Counting the levels of NaLi¹³⁺ under −3.125 at R = 4

An electron in ℝ³ has H = −½Δ − 11/r_A − 3/r_B in atomic units, with A and B fixed 4 apart. How many states, not counting spin, lie below E = −3.125?

Intervals for energies are rounded outwards (lower ends down, upper ends up). The percentage comes from the printed numbers.

The united atom, of charge 14, has n < 28/5 there, or 1 + 4 + 9 + 16 + 25 = 55 states. The classical phase space holds 45.9. None of this is a proof.

With ξ = (r_A+r_B)/4, η = (r_B−r_A)/4 and axial angular momentum ±m, 2r_Ar_B(H + 3.125) splits into
X = −∂(ξ²−1)∂ + m²/(ξ²−1) + 25(ξ²−1) − 56ξ and Y = −∂(1−η²)∂ + m²/(1−η²) + 25(1−η²) − 32η.
Its positive prefactor keeps the number of negative directions, so each pair of eigenvalues with αᵢ + βⱼ < 0 is one level under −3.125, whose united-atom name has l = j+m and n = i+l+1. On Laguerre and Legendre series X and Y are diagonal plus squares. Dropping all squares gives αᵢ ≥ 10(2i+m+1) − m²/4 − 81.76 and βⱼ ≥ l(l+1) − 32. Keeping the squares among the first N and L coefficients raises these floors, and setting the other coefficients to zero gives ceilings. That brackets the number of levels at each m:
N | L | m=0 | m=1 | m=2 | m=3 | m≥4 | states | time
0 | 0 | 0–41 | 0–31 | 0–21 | 0–15 | 0–13 | 0–201 | 2 ms
2 | 3 | 6–35 | 4–24 | 3–16 | 1–7 | 0–4 | 22–137 | 30 ms
3 | 5 | 11–28 | 7–17 | 4–8 | 2–3 | 0–1 | 37–86 | 30 ms
4 | 7 | 13–19 | 8–11 | 4–5 | 2 | 0 | 41–55 | 30 ms
5 | 9 | 14–15 | 9 | 4 | 2 | 0 | 44–45 | 40 ms
6 | 12 | 14 | 9 | 4 | 2 | 0 | 44 | 40 ms

Here are the eigenvalues, each certified to a unit in its last place, and the last β with which each α has a negative sum. All of them grow with m, so the first empty m ends the list.
m = 0: α = −52.3, −39.1, −20.9, 1.0, 25.9, …; β = −20.0, 2.5, 21.3, 34.0, 37.9, 46.6, 57.5, …. −52.3 pairs up to 46.6 (1sσ to 6hσ); −39.1 pairs up to 37.9 (2sσ to 6gσ); −20.9 pairs up to 2.5 (3sσ, 4pσ); 1.0 pairs up to −20.0 (4sσ).
m = 1: α = −47.4, −31.1, −10.9, 12.6, …; β = −7.9, 13.0, 29.5, 39.2, 46.8, 57.7, …. −47.4 pairs up to 46.8 (2pπ to 6hπ); −31.1 pairs up to 29.5 (3pπ to 5fπ); −10.9 pairs up to −7.9 (4pπ).
m = 2: α = −41.8, −23.1, −1.0, …; β = 4.5, 23.6, 37.9, 47.6, …. −41.8 pairs up to 37.9 (3dδ to 5gδ); −23.1 pairs up to 4.5 (4dδ).
m = 3: α = −35.9, −15.0, …; β = 17.2, 34.6, 47.7, …. −35.9 pairs up to 34.6 (4fφ, 5gφ).
m = 4: α = −29.6, …; β = 30.3, …. No sum is negative.
That makes exactly 14 + 2×(9 + 4 + 2) = 44 states.

Compared with the united atom, 6hπ, 6hσ and 6gσ have sunk below −3.125 while 5sσ, 5pσ, 5pπ, 5dσ, 5dπ, 5dδ, 5fδ, 5fφ and 5gγ have risen above −3.125. The last level in is 6hπ, in [−3.182, −3.181], and the first out is 5dσ, in [−3.103, −3.102]. Phase space was 4.3% too high.

At R = 2, X's last terms become 6.25(ξ²−1) − 28ξ, and Y's 6.25(1−η²) − 16η.
m = 0: α = −32.9, −25.7, −16.9, −4.8, 9.8, …; β = −9.2, 3.3, 12.5, 17.9, 24.7, 34.2, …. −32.9 pairs up to 24.7 (1sσ to 5gσ); −25.7 pairs up to 24.7 (2sσ to 6gσ); −16.9 pairs up to 12.5 (3sσ to 5dσ); −4.8 pairs up to 3.3 (4sσ, 5pσ).
m = 1: α = −32.3, −22.9, −11.8, 1.7, 17.5, …; β = −2.1, 9.1, 17.2, 24.7, 34.2, …. −32.3 pairs up to 24.7 (2pπ to 5gπ); −22.9 pairs up to 17.2 (3pπ to 5fπ); −11.8 pairs up to 9.1 (4pπ, 5dπ); 1.7 pairs up to −2.1 (5pπ).
m = 2: α = −30.9, −19.7, −6.9, 8.0, …; β = 5.5, 15.7, 24.5, 34.2, …. −30.9 pairs up to 24.5 (3dδ to 5gδ); −19.7 pairs up to 15.7 (4dδ, 5fδ); −6.9 pairs up to 5.5 (5dδ).
m = 3: α = −29.2, −16.4, −2.1, …; β = 13.7, 24.0, 34.2, …. −29.2 pairs up to 24.0 (4fφ, 5gφ); −16.4 pairs up to 13.7 (5fφ).
m = 4: α = −27.1, −13.0, …; β = 23.1, 34.2, …. −27.1 pairs up to 23.1 (5gγ).
m = 5: α = −24.8, …; β = 34.0, …. No sum is negative.
That makes exactly 15 + 2×(10 + 6 + 3 + 1) = 55 states. From R = 4, the list gains 5gγ, 5fφ, 5fδ, 5dδ, 5dπ, 5dσ, 5pπ and 5pσ but loses 6hπ and 6hσ.

At R = 8, X's last terms become 100(ξ²−1) − 112ξ, and Y's 100(1−η²) − 64η.
m = 0: α = −97.2, −64.5, −27.1, 14.4, 59.3, …; β = −41.9, 0.6, 39.1, 73.1, 79.2, 100.4, …. −97.2 pairs up to 79.2 (1sσ to 5gσ); −64.5 pairs up to 39.1 (2sσ to 4dσ); −27.1 pairs up to 0.6 (3sσ, 4pσ); 14.4 pairs up to −41.9 (4sσ).
m = 1: α = −82.1, −46.9, −7.3, 35.9, …; β = −19.7, 20.9, 57.3, 88.4, …. −82.1 pairs up to 57.3 (2pπ to 4fπ); −46.9 pairs up to 20.9 (3pπ, 4dπ); −7.3 pairs up to −19.7 (4pπ).
m = 2: α = −66.8, −29.2, 12.4, …; β = 2.6, 41.3, 75.4, …. −66.8 pairs up to 41.3 (3dδ, 4fδ); −29.2 pairs up to 2.6 (4dδ).
m = 3: α = −51.1, −11.4, …; β = 25.0, 61.7, …. −51.1 pairs up to 25.0 (4fφ).
m = 4: α = −35.3, …; β = 47.6, …. No sum is negative.
That makes exactly 11 + 2×(6 + 3 + 1) = 31 states. From R = 4, the list loses 5gφ, 5gδ, 5gπ, 5fπ, 5fσ, 6hπ, 6hσ and 6gσ.